C–H stretches of methyl dithioformate with 2 quanta

In methyl dithioformate (SMILES CSC=S), with the dihedral S–C–S–C near 180°, take 3 C–H bonds that share their C atom, namely those of the CH₃ group, and no other motion. With Δrᵢ a bond's extension and Morse parameters a = (1.92, 1.94, 1.94) Å⁻¹, let xᵢ = aᵢΔrᵢ ∈ ℝ, pᵢ = −i∂/∂xᵢ and yᵢ = 1 − exp(−xᵢ). Masses, angles and B3LYP/def2-SVP force constants, rounded, give in cm⁻¹

H = 66.8p₁² + 68.2(p₂² + p₃²) − 3.4(p₁p₂ + p₁p₃) − 3.69p₂p₃ + 37000y₁² + 35900(y₂² + y₃²) + 190(y₁y₂ + y₁y₃) + 210y₂y₃.

With eigenvalues E₀ ≤ E₁ ≤ … counted by multiplicity, enclose the cluster E₄ to E₉, in which the bonds share 2 quanta. All claims are about this model, not about experiment.

Bounds, including derived ones and the highest Ritz value, are rounded outwards (lower ones down, upper ones up), and the fraction paid for each cross term is rounded up. Percentages come from the printed numbers.

Uncoupled, the Morse levels are 3144.265(v + ½) − 66.8(v + ½)² for bond 1 and 3129.460(v + ½) − 68.2(v + ½)² for bonds 2, 3. In products of those states the cluster's diagonal energies are 10539.5 for |200⟩; 10655.9 for |110⟩, |101⟩; 10501.5 for |020⟩, |002⟩; 10638.3 for |011⟩. Moving one quantum gives elements such as ⟨200|H|110⟩ = −45.3, ⟨110|H|101⟩ = −35.3, ⟨110|H|020⟩ = −45.2, ⟨110|H|011⟩ = −33.1 and ⟨020|H|011⟩ = −48.2; for harmonic bonds 1 and 2 with a single quantum it would be −1.7·23.24 + 95/23.24 = −35.4, where 23.24 is the geometric mean of √(37000/66.8) and √(35900/68.2). The eigenvalues of this block are the usual local-mode estimate, and are not bounds.

To count levels, pay for each cross term out of its two squares (2|ab| ≤ a² + b²). That leaves (0.948, 0.946, 0.946) of the pᵢ² terms and 0.994 of the yᵢ² terms, so H is at least a sum of Morse oscillators with levels 3052.224(v + ½) − 63.3264(v + ½)² for bond 1 and 3034.647(v + ½) − 64.5172(v + ½)² for bonds 2, 3. It gives E₄ ≥ 10194.8, which is 246 too low. But it has just 10 states with at most 2 quanta, and the lowest of the others, |003⟩, proves E₁₀ ≥ 12842.4.

That is 2141 above the highest Ritz value in those 10 products, 10701.47, so Temple's inequality, with that Ritz vector's variance, gives E₉ ≥ 10696.88. For the other levels it would divide by spacings inside the cluster. Lehmann's method needs only the outer gap: if (H − λ)(H − 12842.4) is negative on a j-dimensional space, then E_(10−j) > λ. The table gives the distance between Lehmann's and Ritz's bounds before rounding, for three levels and for the widest in the cluster, which is also given relative to the cluster's spread of 259.

quanta in the basis | functions | E₀ | E₄ | E₉ | widest | widest/spread | time
≤ 2 | 10 | 0.061 | 8.5 | 4.6 | 8.5 | 3.3% | 40 ms
≤ 4 | 35 | 0.00051 | 1.3 | 0.56 | 1.3 | 0.50% | 60 ms
≤ 6 | 84 | 9.0×10⁻⁶ | 0.014 | 0.0093 | 0.014 | 0.0054% | 100 ms
≤ 8 | 165 | 5.2×10⁻⁷ | 0.00038 | 0.00023 | 0.00038 | 0.00015% | 400 ms

The best enclosures are 4650.12549 ≤ E₀ ≤ 4650.12550 and the following. The last column is the Ritz state's weight on products with all quanta in one bond, uncertified.

level | enclosure | block's eigenvalue | which is | weight
E₄ | [10440.6040, 10440.6044] | 10443.80 | too high | 0.69
E₅ | [10490.3537, 10490.3542] | 10492.76 | too high | 0.95
E₆ | [10515.5804, 10515.5808] | 10518.02 | too high | 0.90
E₇ | [10643.4453, 10643.4457] | 10645.25 | too high | 0.32
E₈ | [10689.7461, 10689.7464] | 10691.37 | too high | 0.09
E₉ | [10699.7954, 10699.7957] | 10701.46 | too high | 0.05

The same calculation encloses the lower clusters. The lowest 3 levels of a cluster span [108.64, 108.65] with 1 quantum and [74.976, 74.977] with 2. So for these C–H bonds the span provably shrinks from 1 to 2 quanta.

Gaps and ratios use the printed bounds unless stated. Intermediate decimals and uncertified values are each rounded from full precision.